Densest packings on the bcc lattice that avoid given separations

The infinite bcc lattice consists of the integer points (x, y, z) with all three coordinates even or all odd, with metric R² = x² + y² + z². Each site has an occupation n = 0 or 1. Pairs fall into symmetry classes, and no two particles may form a pair of an excluded class.

class | R² | example | pairs per site
1 | 3 | (0,0,0) to (1,1,1) | 4
2 | 4 | (0,0,0) to (2,0,0) | 3
3 | 8 | (0,0,0) to (2,2,0) | 6
4 | 11 | (0,0,0) to (3,1,1) | 12
5 | 12 | (0,0,0) to (2,2,2) | 4
6 | 16 | (0,0,0) to (4,0,0) | 3
7 | 19 | (0,0,0) to (3,3,1) | 12
8 | 20 | (0,0,0) to (4,2,0) | 12

Bound the greatest density θ of this hard-core gas, over all configurations, when the excluded classes are {1, 2, 3, 4, 5}, {1, 2, 3, 4, 5, 6}, {1, 2, 3, 4, 5, 6, 7} or {1, 2, 3, 4, 5, 6, 7, 8}.

An inequality that holds in every state of a small cluster can be averaged over all the cluster's symmetry images. That makes it a linear constraint on θ = ⟨n⟩ in any configuration, periodic or not. Below, a, b, c, … are the values on a cluster's sites, in order, and brackets give the classes of their pairs.

Excluding {1, 2, 3, 4, 5}.
On the pair a (0,0,0), b (1,1,1) [excluded], ⟨(1−a)(1−b)⟩ = 1 − 2θ ≥ 0. Hence θ ≤ 1/2.
On the triangle a (0,0,0), b (2,0,0), c (1,1,1) [all pairs excluded], only one particle fits, so 1 − 3θ ≥ 0. Hence θ ≤ 1/3.
On a (0,0,−2), b (−1,−1,−1), c (1,−1,−1), d (−1,1,−1), e (1,1,−1), f (0,−2,0), g (−2,0,0), k (0,0,0), l (2,0,0), m (0,2,0), o (2,2,0), p (−1,−1,1), r (1,−1,1), s (−1,1,1), t (1,1,1), u (3,1,1), v (0,0,2), w (2,0,2), β (0,2,2), add these lines, whose means follow the arrows:
  3u − (a + b + c + d + e + f + g + k + l + m + o + p + r + s + t + v + w + β) → −15θ
  av + fm + gl − 3su → 0, in a further class 6, with R² = 16
  bo + bw + bβ + cβ + dw + op − 3(au + fu) → 0, in a further class 7, with R² = 19
  aw + aβ + fo + fβ + go + gw − 3(du + pu) → 0, in a further class 8, with R² = 20
Over 42 allowed states the least sum is −1, so 1 − 15θ ≥ 0. Hence θ ≤ 1/15.
With particles only where 6x + 5y + 3z ≡ 0 mod 15 (15-site cell, space group I4/m), θ = 1/15 is attained.

Excluding {1, 2, 3, 4, 5, 6}. The bound θ ≤ 1/15 still holds.
With the same packing, θ = 1/15 is attained.

Excluding {1, 2, 3, 4, 5, 6, 7}.
On a (0,0,−2), b (2,0,−2), c (0,2,−2), d (1,−1,−1), e (−1,1,−1), f (1,1,−1), g (3,1,−1), k (1,3,−1), l (0,−2,0), m (−2,0,0), o (0,0,0), p (2,0,0), r (−2,2,0), s (0,2,0), t (2,2,0), u (1,−1,1), v (−1,1,1), w (1,1,1), β (3,1,1), γ (1,3,1), ζ (0,0,2), η (2,0,2), κ (0,2,2), add:
  4l − (b + η) − 2(a + c + d + e + f + g + k + m + o + p + s + t + u + v + w + β + γ + ζ + κ) → −36θ
  2(aκ + cζ + dγ + eβ + gv + ku + mt) + aη + bm + bζ + mη − 4(cl + lt + lκ) − 6lr → 0, in class 8
  bκ + cη − (br + rη) → 0, in a further class 9, with R² = 24
  2(gm + mβ) − 2(kl + lγ) → 0, in a further class 10, with R² = 27
Over 50 allowed states the least sum is −2, so 1 − 18θ ≥ 0. Hence θ ≤ 1/18.
With particles only where 4x + y + 2z ≡ 0 mod 18 (18-site cell, space group R-3), θ = 1/18 is attained.

Excluding {1, 2, 3, 4, 5, 6, 7, 8}.
On a (0,0,−2), b (2,0,−2), c (0,2,−2), d (2,2,−2), e (−1,−1,−1), f (1,−1,−1), g (−1,1,−1), k (1,1,−1), l (3,1,−1), m (1,3,−1), o (0,−2,0), p (−2,0,0), r (0,0,0), s (2,0,0), t (0,2,0), u (2,2,0), v (−1,−1,1), w (1,−1,1), β (−1,1,1), γ (1,1,1), ζ (3,1,1), η (1,3,1), κ (0,0,2), ξ (2,0,2), π (0,2,2), ρ (2,2,2), add:
  d + ρ − 3(a + b + c + e + f + g + k + l + m + r + s + t + u + v + w + β + γ + ζ + η + κ + ξ + π) → −64θ
  3(bπ + cξ + eζ + eη + lv + mv) − (aρ + dκ) − 4(do + dp + oρ + pρ) → 0, in class 9
Over 45 allowed states the least sum is −3, so 3 − 64θ ≥ 0. Hence θ ≤ 3/64.
With particles only at (0,0,0), with periods (4,2,−2), (4,−2,2), (1,1,5) (24-site cell, space group C2/m), θ = 1/24, which is 1/192 short.

excluded classes | sites in the largest cluster that the bound uses | upper bound | packing's density | gap relative to that density
{1, 2, 3, 4, 5} | 19 | 1/15 | 1/15 | 0
{1, 2, 3, 4, 5, 6} | 19 | 1/15 | 1/15 | 0
{1, 2, 3, 4, 5, 6, 7} | 23 | 1/18 | 1/18 | 0
{1, 2, 3, 4, 5, 6, 7, 8} | 26 | 3/64 | 1/24 | 13%